The lowest band of a two-dimensional electron in a reversing magnetic field

H = −∂²/∂x² + (−i∂/∂y − A(x))² + V(x) acts in the continuum plane. The field B = A′ is −1 for x < 0, −0.5 for 0 < x < 1.5 and 1 for x > 1.5, and A(0) = 0. V is −0.5 for 0 < x < 1.5, and otherwise 0. Enclose E, the bottom of the spectrum.

Bounds are rounded outwards (lower ones down, upper ones up), and the least values of G and the parabolas' minima are rounded down. Gaps come from the printed numbers.

Here A = −x, −½x and x − 2.25 in turn. For ψ = e^(iky)f(x), the potential for f is (A − k)² + V, with lowest level E(k). The commutator of the two velocities gives H ≥ B + V ≥ −1. Keeping some kinetic energy, H ≥ −0.9975∂²/∂x² − 0.05B + V, a potential with steps 0.05, −0.475 and −0.05 whose spectrum starts above −0.101.

From above, take f = 21 + 8x − 4x² on −1.5 < x < 3.5, and 0 elsewhere.
x | ∫f² | ∫f′² | ∫Af² | ∫A²f²
−1.5 to 0 | 1359/5 | 312 | 4563/40 | 10287/140
0 to 1.5 | 4329/5 | 24 | −27027/80 | 95337/560
1.5 to 3.5 | 7936/15 | 992/3 | −256/3 | 2224/21
The best k is ⟨A⟩ ≈ −0.1855, with energy 0.4000 + 0.2098 − 0.0344 − 0.2597 (the last from V), so E ≤ 0.316.

At k = −0.2, for any continuous F, expanding ∫(f′ + Ff)² ≥ 0 bounds E(k) by the least of G = F′ − F² + (A + 0.2)² + V.
x | F | G | least
below −0.5 | −0.64 + 0.8x | 0.4304 + 0.624x + 0.36x² | 0.160
−0.5 to −0.25 | −0.68 + 0.72x | 0.2976 + 0.5792x + 0.4816x² | 0.128
−0.25 to 0 | −0.69 + 0.68x | 0.2439 + 0.5384x + 0.5376x² | 0.142
0 to 0.25 | −0.69 + 1.08x | 0.1439 + 1.2904x − 0.9164x² | 0.143
0.25 to 0.5 | −0.62 + 0.8x | −0.0444 + 0.792x − 0.39x² | 0.129
0.5 to 0.75 | −0.56 + 0.68x | −0.0936 + 0.5616x − 0.2124x² | 0.134
0.75 to 1 | −0.5 + 0.6x | −0.11 + 0.4x − 0.11x² | 0.128
1 to 1.25 | −0.46 + 0.56x | −0.1116 + 0.3152x − 0.0636x² | 0.140
1.25 to 1.5 | −0.41 + 0.52x | −0.1081 + 0.2264x − 0.0204x² | 0.143
1.5 to 1.75 | 0.07 + 0.2x | 4.3976 − 4.128x + 0.96x² | 0.113
1.75 to 2 | −0.28 + 0.4x | 4.5241 − 3.876x + 0.84x² | 0.132
2 to 2.25 | −0.44 + 0.48x | 4.4889 − 3.6776x + 0.7696x² | 0.110
2.25 to 2.5 | −0.53 + 0.52x | 4.4416 − 3.5488x + 0.7296x² | 0.126
above 2.5 | −1.23 + 0.8x | 3.4896 − 2.132x + 0.36x² | 0.333
So E(−0.2) ≥ 0.110, against an uncertified estimate of 0.197.

Outside −3.25 ≤ k ≤ 2.5, |A − k| ≥ 2.5 for 0 ≤ x ≤ 1.5. Any zero of A − k then has 2.5 magnetic lengths of uniform field on each side. Cut out with Neumann ends, that oscillator starts above 0.98|B|, and the potential is higher everywhere else, so E(k) ≥ 0.98. In between, E(k) − k² is a minimum of functions linear in k, so it's concave and lies above its chords. Fine step potentials bound E(k) at each node:
k | E(k) ≥ | parabola below E back to the last node (rounded) | its minimum
−3.25 | 8.373 | – | –
−0.6 | 0.308 | k² + 0.8066k + 0.4320 | 0.308 at −0.6
−0.3 | 0.201 | k² + 0.5433k + 0.2740 | 0.201 at −0.3
−0.2 | 0.197 | k² + 0.4600k + 0.2490 | 0.196 at −0.23
0 | 0.233 | k² + 0.3800k + 0.2330 | 0.196 at −0.19
0.3 | 0.381 | k² + 0.1933k + 0.2330 | 0.233 at 0
1.1 | 0.892 | k² − 0.7613k + 0.5194 | 0.374 at 0.38
2.5 | 0.999 | k² − 3.52357k + 3.55793 | 0.454 at 1.76
The weakest stretch, −0.3 to −0.2, gives E ≥ 0.196.

Finite elements at k = −0.225 give E ≤ 0.196833. Adding nodes where the bound is weakest, with each E(k) bounded to five places:
nodes | weakest k | lower | gap/max abs(B) | seconds
2 | 0.27 | −4.0 | 4.2 | 0.9
4 | −0.37 | 0.09 | 0.11 | 1
7 | −0.26 | 0.1934 | 0.0034 | 2
9 | −0.22 | 0.196758 | 7.5e-5 | 3
With 9 nodes, the parabolas stay above the unrounded upper bound outside [−0.3, −0.2], so any minimizing k lies there.

At k = −0.225, ⟨x⟩ ≈ 0.97, ⟨(A − k)²⟩ ≈ 0.167 and E″ ≈ 1.5, and the regions hold 0.13246, 0.59817 and 0.26937 of the state (uncertified). The band dips at least 0.803 below the bulk Landau level 1.